Ternary alloy on the chain: how to share the energy among clusters

The infinite chain has a site at every integer x, and R is the distance between two sites. Each site holds an atom X, Y or Z. An X or Y has the energy −μ, and a pair of them has V, labelled by its symmetry class and species. Z has no energy.

class | R² | example | pairs per site
1 | 1 | 0 to 1 | 1

Bound the ground-state energy per site, E₀, for (V₁_XX, V₁_YY, V₁_XY, μ_X, μ_Y) = (10, 8, 10, 15, 1), (8, 7, 6, 3, 6) and (10, 6, −11, 4, 1).

With θ and P the fractions of sites and of ordered pairs that hold those species, the energy per site is E = V₁_XX P₁_XX + V₁_YY P₁_YY + 2V₁_XY P₁_XY − μ_X θ_X − μ_Y θ_Y. If a cluster's energy ε averages to E over its symmetry images, then E₀ ≥ min ε. Equal shares divide each coefficient by the number of such terms in the cluster. Optimized shares, from a linear program, move weight between terms that are congruent under the lattice's symmetries. Consistent marginals also allow differences of congruent products that are not in H, which average to zero too. Every bound is checked exactly on all states. The clusters need not be nested, and a site's letter also stands for its value.

sites | cluster | terms in θ_X, θ_Y, P₁_XX, P₁_YY, P₁_XY | states up to symmetry
2 | a at 0, b at 1 | 2, 2, 1, 1, 2 | 6
3 | a at 0, b at 1, c at 2 | 3, 3, 2, 2, 4 | 18
4 | a at −1, b at 0, c at 1, d at 2 | 4, 4, 3, 3, 6 | 45
5 | a at −1, b at 0, c at 1, d at 2, e at 3 | 5, 5, 4, 4, 8 | 135

The 2-site cluster can be checked by hand. The table below lists its states up to symmetry, with their sums of the terms in θ_X, θ_Y, P₁_XX, P₁_YY, P₁_XY, and their energies.
For (10, 8, 10, 15, 1), equal shares for (θ_X, θ_Y, P₁_XX, P₁_YY, P₁_XY) are (−15/2, −1/2, 10, 8, 10), which gives ε₁ ≥ −15/2.
For (8, 7, 6, 3, 6), equal shares are (−3/2, −3, 8, 7, 6), which gives ε₂ ≥ −3.
For (10, 6, −11, 4, 1), equal shares are (−2, −1/2, 10, 6, −11), which gives ε₃ ≥ −27/2.

ab | sums of its terms | 2ε₁ | 2ε₂ | 2ε₃
ZZ | 0, 0, 0, 0, 0 | 0 | 0 | 0
ZX | 1, 0, 0, 0, 0 | −15 | −3 | −4
ZY | 0, 1, 0, 0, 0 | −1 | −6 | −1
XX | 2, 0, 1, 0, 0 | −10 | 10 | 12
XY | 1, 1, 0, 0, 1 | 4 | 3 | −27
YY | 0, 2, 0, 1, 0 | 14 | 2 | 10

For (10, 8, 10, 15, 1), take species X where x ≡ 0 mod 2; otherwise species Z (2-site cell). Its moments (θ_X, θ_Y, P₁_XX, P₁_YY, P₁_XY) are (1/2, 0, 0, 0, 0), so E₀ ≤ −15/2. The table gives a lowest state of each cluster under equal shares, and its lower bounds. Gaps, in brackets, are relative to the ordering energy (a uniformly random configuration’s energy minus this one’s), −10/9 + 15/2 = 115/18. Consistent marginals gain nothing over optimized shares on these clusters. An entry “same” repeats the bound to its left.

sites | lowest state | equal | optimized
2 | ZX | −15/2 | same
3 | XZX | −10 (39%) | −15/2
4 | XZXX | −95/12 (6.5%) | −15/2
5 | XZXZX | −9 (23%) | −15/2

So E₀ = −15/2. On 3 sites equal shares pick XZX, which, averaged over the cluster's symmetries, gives ⟨bˣ⟩ = 0 but ⟨aˣ⟩ = 1 (aˣ is 1 if a holds X, and otherwise 0), although these are congruent.

For (8, 7, 6, 3, 6), take species Y where x ≡ 0 mod 2; otherwise species Z (2-site cell). Its moments are (0, 1/2, 0, 0, 0), so E₀ ≤ −3. Gaps, in brackets, are relative to the ordering energy, 3. Consistent marginals gain nothing over optimized shares on these clusters.

sites | lowest state | equal | optimized
2 | ZY | −3 | same
3 | YZY | −4 (33%) | −3
4 | ZYZY | −3 | same
5 | YZYZY | −18/5 (20%) | −3

So E₀ = −3. On 3 sites equal shares pick YZY, which gives ⟨bʸ⟩ = 0 but ⟨aʸ⟩ = 1.

For (10, 6, −11, 4, 1), take species Y where x ≡ 0 mod 2; otherwise species X (2-site cell). Its moments are (1/2, 1/2, 0, 0, 1/2), so E₀ ≤ −27/2. Gaps, in brackets, are relative to the ordering energy, −7/3 + 27/2 = 67/6. Consistent marginals gain nothing over optimized shares on these clusters.

sites | lowest state | equal | optimized
2 | XY | −27/2 | same
3 | XYX | −14 (4.5%) | −27/2
4 | XYXY | −27/2 | same
5 | XYXYX | −69/5 (2.7%) | −27/2

So E₀ = −27/2. On 3 sites equal shares pick XYX, which gives ⟨aˣbʸ⟩ = 1 but ⟨aʸbˣ⟩ = 0.

The linear programs for the two largest clusters took 0.06 s on 4 sites and 0.07 s on 5 sites.